The dipole moment μ_z of IBr from energy bounds alone

IBr has a bond of 2.50 Å, with z pointing from I to Br. Ĥ is the Coulomb Hamiltonian of 10 electrons (50 more are frozen) in 8 orbitals: 12σ² 6π⁴ 7π⁴ of Hartree–Fock (RHF) in def2-TZVP (whose core potential replaces a further 28 electrons, not counted in the labels), and the span of their 3 most occupied MP2 natural virtuals. Its rounded integrals define a finite-basis problem, not the continuum one. Energies are in mEh, with totals counted from E(RHF) = −2869.082 Eh. The Fock levels are 12σ −498, 6π −472, 7π −380, 13σ 47 and 8π 413. Percentages are uncertified weights of vectors in excitations i → a of the RHF determinant (only the largest are listed).

ψ is the lowest of 326 ¹A₁ states (in C₂v), and A is the dipole moment μ_z, Σqz over all charges q, about the centre of nuclear charge (in D). Operators are projected on these states. Enclose ⟨A⟩ in ψ from the concavity of the lowest energy of Ĥ + λA, using a sharp floor under the second level and these trial states, found anew at each λ in fixed orbitals: configuration interaction truncated by excitation rank. Bounds are rounded outwards. Widths are taken from the printed bounds; other table entries, intermediate steps and diagnostics use unrounded values.

As exceptions, the worked example's bounds on ⟨A⟩, its δ, each λ* and ratios quoted in the text come from the printed numbers. The Ritz bound U is rounded up, and Temple's L down.

Shell by shell, RHF gives 11.988 (frozen electrons) − 2×1.864 (12σ) − 4×3.648 (6π) + 4×1.355 (7π) ≈ −0.91. A's spectrum lies between A₋ = −41.5 and A₊ = 36.6. With ψ as a trial state, the lowest ¹A₁ level of Ĥ + λ(A + 0.9) obeys E₀(λ) ≤ E₀(0) + λ(⟨A⟩ + 0.9). So ⟨A⟩ is enclosed by a Ritz bound U ≥ E₀(0) and Temple's L = E − σ²/(β − E) ≤ E₀(±λ), where E and σ are a trial state's mean energy and spread. β is the second level (at λ = 0, 74% 7π² → 13σ²) rounded down, and is proved by an untimed Cholesky factorization after lifting the lowest state. λ is in mEh per D.

CISDT (127 functions) has U = −40.47. At λ = 5, L = −43.348 − 39.256²/(269 + 43.348) ≈ −48.29, so ⟨A⟩ ≥ −0.9 + (−48.29 + 40.47)/5 ≈ −2.5. At λ = −5, L = −44.329 − 42.403²/(263 + 44.329) > −50.19, so ⟨A⟩ ≤ −0.9 + (−40.47 + 50.19)/5 ≈ 1.1.
λ | E | σ | β | L | ⟨A⟩
−20 | −95.97 | 33.2 | 209 | −99.59 | ≤ 2.1
−10 | −54.89 | 40.6 | 252 | −60.27 | ≤ 1.1
−5 | −44.33 | 42.4 | 263 | −50.19 | ≤ 1.1
−2 | −41.21 | 42.4 | 267 | −47.06 | ≤ 2.4
−1 | −40.71 | 42.2 | 268 | −46.50 | ≤ 5.2
0 | −40.48 | 42.0 | 269 | −46.17 | –
1 | −40.51 | 41.6 | 270 | −46.09 | ≥ −6.6
2 | −40.82 | 41.1 | 270 | −46.27 | ≥ −3.8
5 | −43.35 | 39.3 | 269 | −48.29 | ≥ −2.5
10 | −52.93 | 34.7 | 261 | −56.77 | ≥ −2.6
20 | −91.91 | 25.5 | 214 | −94.05 | ≥ −3.6

Summed over excited states, the uncertified curvature −E₀″(0) is χ = 2×3.71²/376 (83% 12σ → 13σ) + 2×6.93²/621 (71% 7π → 8π) + 2×2.50²/653 (53% 12σ² → 13σ²) + 2×2.31²/691 (84% 6π → 8π) + … ≈ 0.265. If the uncertainty δ = U − L(0) = 5.70 and χ stayed constant, ±λ would give a width of 2δ/λ + χλ, which is least, 3.5, at λ* = √(11.40/0.265) ≈ 6.6. Of the actual 3.6, rounding aside, about 52% comes from the errors of L, 38% from curvature and the rest from the error of U.

For each trial space, trying round λ in a range set by λ*, the excitation gap and A's spread, and with the width in units of 0.124, the distance from RHF's −0.914 to the uncertified true −0.790:
trial | dimension | ms each | δ | λ* | best λ tried | lower | upper | width
RHF | 1 | <0.1 | 170 | 36 | ±20 | −23 | 21 | 350
CISD | 43 | 0.3 | 9.2 | 8.3 | 10, −5 | −3.8 | 1.9 | 46
CISDT | 127 | 0.8 | 5.7 | 6.6 | ±5 | −2.5 | 1.1 | 29
CISDTQ | 249 | 3 | 0.24 | 1.3 | ±1 | −1.18 | −0.42 | 6.1
CISDTQ5 | 308 | 4 | 0.018 | 0.37 | ±0.5 | −0.90 | −0.68 | 1.8

From CISDT to CISDTQ5, δ shrinks 320-fold and the width 16-fold. The RHF value, −0.914, is first excluded by CISDTQ5, and that proves that correlation in this space raises ⟨A⟩ by 0.01 to 0.24 D. ⟨A⟩ is negative, as CISDTQ is the first to prove, so that the Br end is the negative one. Of the uncertified shift, 0.124, changes of occupation (chiefly 12σ −0.049, 6π −0.011, 7π −0.021, 13σ +0.051 and 8π +0.029) supply 0.017. The other 0.107 is off-diagonal, A_pq times the density matrix, with its largest terms from 12σ–13σ (2×5.64×0.0101 ≈ 0.11), 7π–8π (4×3.44×(−0.00754) ≈ −0.10) and 6π–7π (4×5.41×0.00240 ≈ 0.052).

Varying I–Br, with new orbitals, CISDTQ5 gives:
I–Br | RHF value | β − U | δ | λ | lower | upper
2.20 Å | −0.35 | 456 | 0.014 | ±0.5 | −0.41 | −0.23
2.50 Å | −0.91 | 310 | 0.018 | ±0.5 | −0.90 | −0.68
2.90 Å | −1.54 | 161 | 0.033 | ±0.5 | −1.29 | −0.98
3.40 Å | −2.2 | 64 | 0.11 | ±1 | −1.23 | −0.68

So ⟨A⟩ falls at each step up to 2.90 Å.